Spin conditions in density-matrix bounds: GaH⁻ at 2.5 Å, (5e, 5o)

The bond is stretched from 1.73 to 2.5 Å. H is the Coulomb Hamiltonian of 5 electrons in the 5 natural orbitals of a ²B₁ CASSCF/cc-pVDZ solution, with 14 inner orbitals (7 a₁, 1 a₂, 3 b₁, 3 b₂) kept full. This finite model is defined by its integrals in double precision, and its lower bounds say nothing about the continuum.

Orbitals (C2v labels; main atomic weights):
1 (a₁): σ; Ga 4s 86%, H 1s 12%
2 (a₁): σ; H 1s 55%, Ga 4p 34%
3 (b₁): Ga 4pπ
4 (a₁): σ*; Ga 4p 59%, H 1s 33%
5 (b₂): Ga 4pπ

The determinant Φ with occupations |22100⟩ and unpaired spins up lies at −1923.7088 hartree. E is H's lowest doublet eigenvalue, in millihartree (mEh) from there, and −E will be called the correlation energy. How much does each way of imposing the spin tighten the lower bound, and can the bounds order the doublet and the quartet of this H?

Energy bounds are rounded outwards (lower ones down, upper ones up). The gaps and percentages that follow come from the printed numbers, and are rounded up where marked ≤.

⟨H⟩ is linear in the one- and two-electron density matrices (the moments), so its minimum under conditions that every state obeys is a lower bound, here certified in interval arithmetic. The minimizing moments are called the optimum. With annihilators a, occupations n = a†a and their total N, ⟨B†B⟩ ≥ 0 for any linear combination B of monomials aa (D), a†a† (Q) or a†a (G). For aaa (T1) or a†aa (T2), the three-electron terms cancel in ⟨B†B + BB†⟩ ≥ 0. T2′ is ⟨B†B + CC†⟩ ≥ 0, where C is of type a†aa and B adds single annihilators to it.

Full CI (18 ²B₁ functions) gives a state Ψ with the leading weights |22100⟩ 0.936, |20120⟩ 0.031, |02102⟩ 0.012, |11102⟩ 0.0093, |11120⟩ 0.0042, |21110⟩ 0.0019 and occupations 1.957, 1.916, 1.000, 0.078, 0.049. Ψ proves E ≤ −38.319 and is numerically exact, so a lower bound's gap to that is its own slack. The lowest quartet (⁴A₂, led by |21101⟩ 0.729, |12101⟩ 0.197) is at most 77.954 and the lowest sextet (⁶A₂, led by |11111⟩ 1.00) is at most 267.0.

With only ⟨X(N − 5)⟩ = 0, for X = 1 or a†a, every spin is admitted. ⟨X(S_z − 1/2)⟩ = 0 admits every S ≥ 1/2. ⟨S²⟩ = 3/4 can also be put on spin-averaged moments. One can also fix ⟨S²⟩ together with any S_z of the doublet. In the top component, S_z = 1/2, which is Ψ's and has 3 ↑ and 2 ↓ electrons, ⟨S₋S₊⟩ = 3/4 − 1/2×3/2 = 0, so ⟨XS₊⟩ = 0 as well.

Lower bounds on E, with gaps over the correlation energy:
imposed | moments | DQG | DQG+T1 | DQG+T1+T2′ | seconds | ⟨S²⟩ at DQG
no spin | 76 | −42.40 (11%) | −38.720 (1.0%) | −38.338 (0.050%) | 0.04/0.06/0.2 | 0.85
S², averaged | 76 | −42.03 (9.7%) | −38.704 (1.0%) | −38.338 (0.050%) | 0.04/0.06/0.2 | 0.75
S_z = 1/2 alone | 165 | −39.244 (2.4%) | −38.374 (0.14%) | −38.320 (≤ 0.0027%) | 0.08/0.1/0.5 | 0.75
S², S_z = 1/2, S₊ | 165 | −39.074 (2.0%) | −38.366 (0.12%) | −38.320 (≤ 0.0027%) | 0.09/0.1/0.5 | 0.75

The top component closes 80% of the averaged DQG gap.

Even in the top component, the DQG optimum violates T1, for example on orbitals 1, 2 [σ], 4 [σ*] and 5 [Ga 4pπ]. Take B₁ = a₅↑a₂↓a₁↓ and B₂ = a₅↓a₄↑a₁↓ (braces are anticommutators).
rounded mean of | Ψ | DQG
{B₁†, B₁} = n₁↓n₂↓n₅↑ + (1−n₁↓)(1−n₂↓)(1−n₅↑) = 1 − n₁↓ − n₂↓ − n₅↑ + n₁↓n₂↓ + n₁↓n₅↑ + n₂↓n₅↑ | 0.0000 | −0.0002
{B₂†, B₂} = n₁↓n₄↑n₅↓ + (1−n₁↓)(1−n₄↑)(1−n₅↓) | 0.0002 | −0.0005
{B₁†, B₂} = [n₁↓ + (1−n₁↓)]a†₂↓a†₅↑a₅↓a₄↑ = a†₂↓a†₅↑a₅↓a₄↑ | 0.0000 | 0.0015
The last column's −0.0005 for B₂ is already impossible, and the cross term makes it worse. For B = B₁ − B₂, ⟨B†B + BB†⟩ = −0.0002 − 0.0005 − 2×0.0015 = −0.0037, against 0.0002 in Ψ. Alone, this 2×2 block gives E ≥ −39.050, closing 3.2% of the gap.

There too, the DQG optimum violates T2, for example on orbitals 1, 2 [σ], 4 [σ*] and 5 [Ga 4pπ]. Take B₁ = a†₂↑a₅↑a₄↓, B₂ = a†₄↑a₅↑a₂↓ and B₃ = a†₄↑a₅↑a₁↓.
rounded mean of | Ψ | DQG
{B₁†, B₁} = (1−n₂↑)n₄↓n₅↑ + n₂↑(1−n₄↓)(1−n₅↑) = n₂↑ − n₂↑n₄↓ − n₂↑n₅↑ + n₄↓n₅↑ | 0.9388 | 0.9427
{B₂†, B₂} = n₂↓(1−n₄↑)n₅↑ + (1−n₂↓)n₄↑(1−n₅↑) | 0.0518 | 0.0450
{B₃†, B₃} = n₁↓(1−n₄↑)n₅↑ + (1−n₁↓)n₄↑(1−n₅↑) | 0.0103 | 0.0101
{B₁†, B₂} = −[n₅↑ + (1−n₅↑)]a†₄↑a†₄↓a₂↓a₂↑ = −a†₄↑a†₄↓a₂↓a₂↑ | 0.1744 | 0.1751
{B₁†, B₃} = [n₅↑ + (1−n₅↑)]a†₄↑a†₄↓a₂↑a₁↓ = a†₄↑a†₄↓a₂↑a₁↓ | −0.0463 | −0.0397
{B₂†, B₃} = [(1−n₄↑)n₅↑ − n₄↑(1−n₅↑)]a†₂↓a₁↓ = −(n₄↑ − n₅↑)a†₂↓a₁↓ | −0.0210 | −0.0193
For B = B₁ − 6B₂ − 7B₃, the last column gives ⟨B†B + BB†⟩ = 0.9427 + 36×0.0450 + 49×0.0101 − 12×0.1751 + 14×0.0397 − 84×0.0193 = −0.1090, against 0.0997 in Ψ. Alone, this 3×3 block gives E ≥ −39.068, closing 0.8% of the gap.

With averaged moments, the DQG optimum violates T1, for example on orbitals 2 [σ] and 3 [Ga 4pπ]. For B = a₃↓a₃↑a₂↑, {B†, B} = n₂↑n₃↑n₃↓ + (1−n₂↑)(1−n₃↑)(1−n₃↓) = 1 − n₂↑ − n₃↑ − n₃↓ + n₂↑n₃↑ + n₂↑n₃↓ + n₃↑n₃↓ has the rounded mean 0.000 in the averaged Ψ, but −0.009 in that optimum.

The quartet is bounded with averaged moments and ⟨S²⟩ = 15/4. With the top component's bounds and the two trial energies, that encloses its height above the doublet.
conditions | quartet ≥ | at least | at most
DQG | 61.15 | 61.15 − (−38.319) = 99.469 | 77.954 − (−39.074) = 117.028
DQG+T1 | 73.44 | 73.44 − (−38.319) = 111.759 | 77.954 − (−38.366) = 116.320
DQG+T1+T2′ | 74.04 | 74.04 − (−38.319) = 112.359 | 77.954 − (−38.320) = 116.274
DQG proves that the doublet is the lower of the two in these orbitals, and the last rung pins the splitting to a width of 3.915, or 3.4% of the trial energies' difference.